Contact forces on a line: energy bounds for AAB, AAC and AABC with masses 6 : 1 : 4

Particles on a continuous line, at zero total momentum, have H = Σpᵢ²/2mᵢ − Σgᵢⱼ δ(xᵢ − xⱼ), with ħ = 1, masses m_A = 6, m_B = 1 and m_C = 4, and couplings g_AA = 0, g_AB = 4, g_AC = 3 and g_BC = −1. Like particles are bosons. Bound the bottom E of the spectrum of AAB, AAC and AABC, and test its stability.

Bounds given as decimals are rounded outwards (lower ones down, upper ones up), and decimal values of ε down. Percentages come from the printed numbers.

Pairs. If the kinetic energy is shared out as Σaᵢⱼpᵢⱼ², with pᵢⱼ conjugate to xᵢ − xⱼ, each attractive pair contributes at least −g²/4a. With μ the reduced mass, the naive a = 1/[2μ(N − 1)], for N particles, drops the pairs' overall motion, and Hall and Post's a = (mᵢ + mⱼ)/(2μΣm) does not. Their optimized version also mixes spectators' momenta into each pᵢⱼ (particles are numbered alphabetically). Percentages are gaps to the best upper bound, relative to its size.
For AAB, the attractive pairs AB get a = 7/24 and E ≥ 2 × (−96/7) = −192/7 (67%), or a = 49/156 and E ≥ 2 × (−624/49) = −1248/49 (55%). With p₁₃ = (p₁ − p₃)/2 + (5/76)p₂, the shares can be a = 0.4418, rounded down, and E ≥ −18.11 (10%).
For AAC, the attractive pairs AC get a = 5/48 and E ≥ 2 × (−108/5) = −216/5 (88%), or a = 25/192 and E ≥ 2 × (−432/25) = −864/25 (51%). With p₁₃ = (p₁ − p₃)/2 − (33/199)p₂, the shares can be a = 0.1872, rounded down, and E ≥ −24.04 (4.8%).
For AABC, the attractive pairs AB and AC get a = (7/36, 5/72) and E ≥ 2 × (−144/7) + 2 × (−162/5) = −3708/35 (160%), or a = (49/204, 25/204) and E ≥ 2 × (−816/49) + 2 × (−459/25) ≥ −70.03 (72%). With p₁₃ = (p₁ − p₃)/2 + (143/570)p₂ + (97/285)p₄ and p₁₄ = (p₁ − p₄)/2 − (6/59)p₂ + (27/236)p₃, the shares can be a = (0.35171, 0.16958), rounded down, and E ≥ −49.29 (21%).

Orderings. Cut space into the orderings of the particles, and split each contact's g into shares y and y′ for the two orderings that meet there. In one ordering, give the particles numbers u that step up by y from left to right. Completing the squares |∂ᵢΨ + 2mᵢuᵢΨ|², with Σmu shifted to 0, absorbs those shares and leaves the energy ε = −2[Σmu² − (Σmu)²/Σm], so E ≥ min ε. One choice is y = g/2. Another is Barta's, 2mᵢuᵢ = −∂ᵢ ln ψ for ψ = exp(−Σκᵢⱼ|xᵢ − xⱼ|) with κ = μg, and then ε is ψ's local energy. Mirror images are counted together.
For AAB, κ = 0 (AA) and 24/7 (AB).
ordering | ε for y = g/2 | 2mu from ψ | its ε
AAB | −96/13 | −24/7, −24/7, 48/7 | −1248/49
ABA | −96 | −24/7, 0, 24/7 | −96/49
Halving is limited by ABA, where u = (0, 2, 4) and E ≥ −2[100 − 26²/13] = −96 (485%). Barta's choice is limited by AAB, and gives E ≥ −1248/49 (55%).
For AAC, κ = 0 (AA) and 36/5 (AC).
ordering | ε for y = g/2 | 2mu from ψ | its ε
AAC | −27/2 | −36/5, −36/5, 72/5 | −864/25
ACA | −54 | −36/5, 0, 36/5 | −216/25
Halving is limited by ACA, where u = (0, 3/2, 3) and E ≥ −2[63 − 24²/16] = −54 (135%). Barta's choice is limited by AAC, and gives E ≥ −864/25 (51%).
For AABC, κ = 0 (AA), 24/7 (AB), 36/5 (AC) and −4/5 (BC).
ordering | ε for y = g/2 | 2mu from ψ | its ε
AABC | −314/17 | −372/35, −372/35, 268/35, 68/5 | −71.27
AACB | −242/17 | −372/35, −372/35, 76/5, 212/35 | −66.06
ABAC | −2906/17 | −372/35, 4/5, −132/35, 68/5 | −34.04
ABCA | −926/17 | −372/35, 4/5, −4/5, 372/35 | −19.23
ACAB | −1310/17 | −372/35, 4/5, 132/35, 212/35 | −29.03
BAAC | −410/17 | −212/35, −132/35, −132/35, 68/5 | −43.84
Halving is limited by ABAC, where u = (0, 2, 4, 11/2) and E ≥ −2[221 − 48²/17] = −2906/17 (320%). Barta's choice is limited by AABC, and gives E ≥ −71.27 (75%).

Best shares. Maximizing min ε, with y + y′ ≥ g at each contact, is a convex problem, whose solution is rounded here. The last column compares its multipliers with the orderings' probabilities in the best one-term trial state, each rounded so that they add up to 1. For AAB:
ordering | y | ε | probability
AAB | 0, 3.13 | −18.09 | 0.783 / 0.655
ABA | 0.87, 0.87 | −18.17 | 0.217 / 0.345
So E ≥ −18.17, and with six decimals in y, E ≥ −18.11 (10%, 0.04 s).
For AAC:
ordering | y | ε | probability
AAC | 0, 2 | −24.00 | 0.667 / 0.578
ACA | 1, 1 | −24.00 | 0.333 / 0.422
So E ≥ −24.00 (4.7%, <0.01 s).
For AABC:
ordering | y | ε | probability
AABC | 0, 3.78, −1.91 | −41.64 | 0.102 / 0.075
AACB | 0, 2.21, 0.91 | −41.72 | 0.205 / 0.167
ABAC | 1.17, 0.22, 1.55 | −41.85 | 0.108 / 0.120
ABCA | 1.67, −0.5, 1.45 | −41.60 | 0.091 / 0.130
ACAB | 1.12, 0.79, 2.33 | −41.86 | 0.234 / 0.264
BAAC | 2.83, 0, 1.88 | −41.71 | 0.260 / 0.244
So E ≥ −41.86, and with six decimals in y, E ≥ −41.75 (2.7%, 0.03 s).

Upper bounds. The state exp(−Σ c × gap between neighbours) is continuous if each rate c depends only on the two groups that the gap separates, and an ordering then has weight Π1/c, as does its mirror image.
For AAB, ψ has c = 24/7 (A|AB) and 48/7 (B|AA), and the weighted mean of its ε gives E ≤ −96/7. Rates (5.8, 6.1) give −16.01, and a sum of six such terms gives −16.42 (0.3 s).
For AAC, ψ has c = 36/5 (A|AC) and 72/5 (C|AA), and the weighted mean of its ε gives E ≤ −108/5. Rates (8.9, 13) give −22.67, and a sum of six such terms gives −22.93 (0.3 s).
For AABC, ψ has c = 372/35 (A|ABC), 212/35 (B|AAC), 68/5 (C|AAB), 744/35 (AA|BC) and 344/35 (AB|AC), and the weighted mean of its unrounded ε gives E ≤ −38.84. Rates (12, 5.9, 13, 19, 12) give −40.13, and a sum of six such terms gives −40.67 (2.9 s).

Result. The same method bounds the fragments, whose energies are the break-up thresholds. For AAB, −18.11 ≤ E ≤ −16.42. The thresholds obey E(AB) ≥ −48/7 and E(AA) ≥ 0, so AAB is stable by at least 9.5. For AAC, −24.00 ≤ E ≤ −22.93. The thresholds obey E(AC) ≥ −54/5 and E(AA) ≥ 0, so AAC is stable by at least 12. For AABC, −41.75 ≤ E ≤ −40.67. The thresholds obey E(AAC) ≥ −24.00, E(AAB) ≥ −18.11, E(AC) + E(AB) ≥ −17.66 and E(ABC) ≥ −15.86, and the rest are no lower than the last, so AABC is stable by at least 16.